Ground-state bootstrap of a chain of double wells

On the whole of ℝ⁴, with ħ = 1, H = 0.5p_x² + 0.5p_y² + 0.25p_z² + 0.5p_w² + V and
  V = −0.5(x² + y² + z² + w²) + (x⁴ + y⁴ + z⁴ + w⁴) − (xy + yz + zw).
Bound the ground energy E₀ on both sides.

Bounds, including derived ones, are rounded outwards (lower ones down, upper ones up). Widths and growth factors come from the printed numbers.

Expanded, V = x⁴ + y⁴ + z⁴ + w⁴ − 0.5x² − xy − 0.5y² − yz − 0.5z² − zw − 0.5w². The ground state is invariant under (x, y, z, w) → (−x, −y, −z, −w). The partial derivatives of V are
  V_x = 4x³ − x − y
  V_y = 4y³ − x − y − z
  V_z = 4z³ − y − z − w
  V_w = 4w³ − z − w
Stationarity, ⟨[H, O]⟩ = 0, gives
  O = xp_x: ⟨p_x²⟩ = 4⟨x⁴⟩ − ⟨x²⟩ − ⟨xy⟩
  O = yp_y: ⟨p_y²⟩ = 4⟨y⁴⟩ − ⟨xy⟩ − ⟨y²⟩ − ⟨yz⟩
  O = zp_z: ⟨p_z²⟩ = 8⟨z⁴⟩ − 2⟨yz⟩ − 2⟨z²⟩ − 2⟨zw⟩
  O = wp_w: ⟨p_w²⟩ = 4⟨w⁴⟩ − ⟨zw⟩ − ⟨w²⟩
  O = xp_y − yp_x: −4⟨x³y⟩ + 4⟨xy³⟩ − ⟨x²⟩ − ⟨xz⟩ + ⟨y²⟩ = 0
  O = 0.5xp_z − zp_x: −4⟨x³z⟩ + 2⟨xz³⟩ − 0.5⟨xy⟩ + 0.5⟨xz⟩ − 0.5⟨xw⟩ + ⟨yz⟩ = 0
So E₀ = ⟨ε⟩, with ε = 3x⁴ + 3y⁴ + 3z⁴ + 3w⁴ − x² − 2xy − y² − 2yz − z² − 2zw − w².

Every state has ⟨O†O⟩ ≥ 0, and the ground state also has ⟨O†[H, O]⟩ ≥ 0, as O cannot lower its energy. For O = ∂_x + W, with a polynomial W, these are ⟨P⟩ ≥ 0 and ⟨N⟩ ≥ 0, where
  P = xV_x + W² − W_x, N = ½V_xx − 2WV_x + 0.5W_x² + 0.5W_y² + 0.25W_z² + 0.5W_w², and likewise in the other variables, with their own ⟨p²⟩ from above as the first term of P.

From below:
  O = ∂_x + 1.1x − 0.4y − 0.1z: P₁ = 4x⁴ + 0.21x² − 1.88xy − 0.22xz + 0.16y² + 0.08yz + 0.01z² − 1.1
  O = ∂_y − 0.4x + 1.2y − 0.6z − 0.1w: P₂ = 4y⁴ + 0.16x² − 1.96xy + 0.48xz + 0.08xw + 0.44y² − 2.44yz − 0.24yw + 0.36z² + 0.12zw + 0.01w² − 1.2
  O = ∂_z − 0.1x − 0.6y + 1.4z − 0.6w: P₃ = 8z⁴ + 0.01x² + 0.12xy − 0.28xz + 0.12xw + 0.36y² − 3.68yz + 0.72yw − 0.04z² − 3.68zw + 0.36w² − 1.4
  O = ∂_w − 0.1y − 0.6z + 1.2w: P₄ = 4w⁴ + 0.01y² + 0.12yz − 0.24yw + 0.36z² − 2.44zw + 0.44w² − 1.2
  ε − 0.5P₁ − 0.5P₂ − 0.25P₃ − 0.5P₄ = x⁴ + y⁴ + z⁴ + w⁴ − 1.1875x² − 0.11xy − 0.06xz − 0.07xw − 1.395y² + 0.04yz + 0.06yw − 1.355z² + 0.08zw − 1.315w² + 2.1
This is 0.2 plus a sum of squares, whose exact Gram matrix has size 11.
Hence E₀ ≥ 0.2.

From above:
  O = ∂_x + 2.8x − 0.1y: N₅ = −22.4x⁴ + 0.8x³y + 11.6x² + 5.4xy − 0.2y² + 3.425
  O = ∂_y − 0.1x + 2.7y − 0.3z − 0.1w: N₆ = 0.8xy³ − 21.6y⁴ + 2.4y³z + 0.8y³w − 0.2x² + 5.2xy − 0.8xz − 0.2xw + 11.4y² + 4.8yz − 0.2yw − 0.6z² − 0.2zw + 3.1775
  O = ∂_z − 0.3y + 3.4z − 0.2w: N₇ = 2.4yz³ − 27.2z⁴ + 1.6z³w − 0.6y² + 6.2yz − yw + 12.8z² + 6.4zw − 0.4w² + 2.455
  O = ∂_w − 0.1y − 0.2z + 2.8w: N₈ = 0.8yw³ + 1.6zw³ − 22.4w⁴ − 0.2yz − 0.2yw − 0.4z² + 5.2zw + 11.6w² + 3.435
  −ε − 0.17N₅ − 0.18N₆ − 0.13N₇ − 0.17N₈ = 0.808x⁴ − 0.136x³y − 0.144xy³ + 0.888y⁴ − 0.432y³z − 0.144y³w − 0.312yz³ − 0.136yw³ + 0.536z⁴ − 0.208z³w − 0.272zw³ + 0.808w⁴ − 0.936x² + 0.146xy + 0.144xz + 0.036xw − 0.94y² + 0.364yz + 0.2yw − 0.488z² + 0.32zw − 0.92w² − 2.0573
This is −3.23 plus a sum of squares, whose exact Gram matrix has size 11.
Hence E₀ ≤ 3.23.

Give weight 1 to x, y, z and w and weight 2 to each momentum. Both conditions, for all O up to a total weight, and stationarity, for products of two such O, form a semidefinite program in the moments. Its least and greatest ⟨H⟩ bound E₀, and its duals are checked exactly. The width between the bounds is relative to the zero-point energy, E₀ − min V ≈ 3.33.

constraints | free moments | lower | upper | width | seconds
⟨V⟩ with position moments only | 45 | −1.6072 | none | — | 0.05
weight 2, without ⟨O†[H, O]⟩ ≥ 0 | 39 | 0.37 | none | — | 0.06
weight 2 (19 operators) | 39 | 0.37 | 2.97 | 0.78 | 0.1
weight 3 (55 operators) | 143 | 1.697 | 1.97 | 0.082 | 3

Trial states give E₀ ≤ 1.85 (Hartree product) and E₀ ≤ 1.721 (20 oscillator states a variable).

With constraints left out at weight 3, each bound's distance from the opposite end of the best interval, [1.697, 1.721], grows by the factor in brackets:

restriction | lower | upper
momenta appear in no product | 1.682 (×1.6) | 2.85 (×4.2)
no O above weight 2 mixes variables | 1.682 (×1.6) | 2.02 (×1.2)
no O above weight 2 mixes three variables | 1.696 (×1.0) | 1.97 (×1.0)
⟨O†O⟩ only to weight 2 | 0.38 (×56) | 2.97 (×4.7)
no O of weight 3 acts on w | 1.39 (×14) | 2.21 (×1.9)

The same constraints bound other means. The further columns are uncertified.

mean of | certified at weight 3 | a loose optimum at weight 2, without ⟨O†[H, O]⟩ ≥ 0 | Hartree product state
x² | [0.316, 0.381] | 0.62 | 0.33
y² | [0.32, 0.44] | 0.73 | 0.33
z² | [0.27, 0.42] | 0.67 | 0.27
w² | [0.316, 0.386] | 0.62 | 0.33
xy | [0.048, 0.146] | 0.34 | 0 within 10⁻⁴
zw | [0.05, 0.17] | 0.36 | 0 within 10⁻⁴
yw | [−0.02, 0.11] | 0.25 | 0 within 10⁻⁴
x⁴ | [0.297, 0.355] | 0.38 | 0.28
p_x² | [0.79, 0.91] | 0.56 | 0.80

O = 0.21x + 0.33y + z + 0.26w − 0.03x³ has zero mean, ⟨O[H, O]⟩ ≤ 0.3556 and ⟨O²⟩ ≥ 0.4271, so E₁ − E₀ ≤ 0.833 (diagonalization gives 0.642). The variance of z is at least 0.27, so the dipole sum rule makes its polarizability at least 8 × 0.27² ≥ 0.583. The harmonic approximation min V + ½Σω, with min V ≈ −1.607 and ω ≈ 1.85, 2.26, 2.39, 2.85, gives 3.068, which is provably too high.